Ground-state energy of soft matter in 6 dimensions with the flat-topped repulsion exp(−(r/0.9)⁴)

Identical classical particles lie in 6 dimensions at mean density 1, with the pair energy v(r) = exp(−(r/0.9)⁴). They may coincide. Bound e₀, the infimum of the energy per particle e over all periodic configurations, with any cell and any number of particles in it.

Bounds are rounded outwards (lower ones down, upper ones up). Unless stated otherwise, gaps come from the printed bounds.

Poisson summation gives, for any smooth and rapidly falling radial h,
e = [ĥ(0) − h(0)]/2 + ½ Σ n (v − h)(r) + ½ Σ m ĥ(k),
where n is the mean number of partners at distance r, m ≥ 0 is the Bragg intensity at |k| > 0 (1 for each reciprocal vector of a lattice), and transforms use exp(−2πik·x). The first term is Cohn and Kumar's bound if h ≤ v and ĥ ≥ 0. Numerically v̂(0) = 3.651, and v̂ dips to −0.030 at k = 1.22, so h = v isn't allowed. The E₆* crystal has its first Bragg shell at 1.290, and putting that at the dip would take (1.290/1.22)⁶ = 1.4 particles per site.

The best trial crystal from a wider scan, and four of its rivals, with each pair on a site costing v(0) = 1. Both v and e use the unrounded r, and e covers all shells, with the tail bounded.
crystal | per site | first three r (n) on other sites | v(r) | e, at most
E₆ | 1 | 1.29 (72), 1.825 (270), 2.235 (720) | 0.0146, 4.5×10⁻⁸, <10⁻¹² | 0.526
E₆* | 1 | 1.265 (54), 1.55 (72), 2.001 (432) | 0.0201, 0.000152, 2.5×10⁻¹¹ | 0.548
D₆⁺ | 1 | 1.225 (32), 1.414 (60), 1.871 (192) | 0.0324, 0.00225, 7.8×10⁻⁹ | 0.587
E₆ | 2 | 1.449 (144), 2.049 (540), 2.509 (1440) | 0.00122, 2.2×10⁻¹², <10⁻¹² | 0.588
E₆* | 2 | 1.42 (108), 1.74 (144), 2.246 (864) | 0.00202, 8.67×10⁻⁷, <10⁻¹² | 0.610
Thick alternating slabs of two crystals do better: E₆ with 2 per site (volume 0.8 per particle, e ≤ 0.722) and E₆ with 1 per site (volume 1.1 per particle, e ≤ 0.399). The lever rule gives them 1/3 and 2/3 of the particles, so e₀ ≤ 0.507.

A certificate of degree 3. With x = 0.8πr² and y = πk²/0.8, the transform takes x, x², x³ times e⁻ˣ to 3 − y, 12 − 8y + y², 60 − 60y + 15y² − y³ times 0.8^(−3) e⁻ʸ. So
h = (0.993 + 0.127x + 0.00585x² − 0.0116x³) e⁻ˣ has
ĥ = 0.8^(−3) (0.7482 + 0.5222y − 0.16815y² + 0.0116y³) e⁻ʸ.
Interval arithmetic proves h ≤ v and ĥ ≥ 0. It's nearly tight at r = 1.38 (v = 0.003975, h = 0.003863) and k = 1.43 (ĥ = 6.7×10⁻⁵). With ĥ(0) = 1.4613 it gives e₀ ≥ 0.23.

Higher degrees, verified in the same way, with the best of five widths. Gaps are relative to the upper bound. The shells (uncertified) are the first with a weight over 0.001 in the relaxed optimum, the cheapest n, m ≥ 0 that obey Poisson's formula to that degree. No configuration need have them.
degree | x/πr² | r (n) | k (m) | lower bound | gap | seconds (for that width)
3 | 0.8 | 1.384 (133) | 1.435 (213) | 0.248 | 51% | 0.05
7 | 0.8 | 0 (0.23), 1.373 (113), 2.1 (941) | 1.281 (93), 2.029 (1396) | 0.369 | 27% | 0.06
15 | 1.2 | 0 (0.29), 1.372 (110), 2.032 (629) | 1.261 (85.5), 1.867 (483) | 0.391 | 23% | 0.08
27 | 1.2 | 0 (0.29), 1.372 (110), 2.026 (603) | 1.26 (85.3), 1.862 (468) | 0.392 | 23% | 0.2
41 | 2 | 0 (0.29), 1.372 (110), 2.027 (603) | 1.26 (85.3), 1.862 (467) | 0.392 | 23% | 0.3
So 0.392 ≤ e₀ ≤ 0.507.

The gap, from unrounded values, shell by shell in the best trial state (within a slab, m is multiplied by its density):
crystal, per site | shell | n or m | share of gap
E₆, 2 | r = 0 | 1 | under 0.1%
E₆, 2 | r = 1.396 | 144 | 1.7%
E₆, 2 | k = 1.17 | 67.5 | 16.5%
E₆, 2 | k = 1.433 | 90 | 11.3%
E₆, 1 | r = 1.311 | 72 | 20.5%
E₆, 1 | r = 1.854 | 270 | 11.9%
E₆, 1 | k = 1.245 | 49.1 | 0.4%
E₆, 1 | k = 1.525 | 65.5 | 14.6%
The density difference between the slabs, which is intensity near k = 0, supplies 17.9%. Farther shells supply 5.2%.

The last h also proves e₀ ≥ 0.892ρ − 0.5 at every density ρ. If no two particles are closer than r₀, h ≤ v is only needed beyond it, and degree 41 gives e ≥ 0.419 for r₀ = 0.3, e ≥ 0.444 for r₀ = 0.5 and e ≥ 0.446 for r₀ = 0.7. That isn't enough to prove that particles must cluster.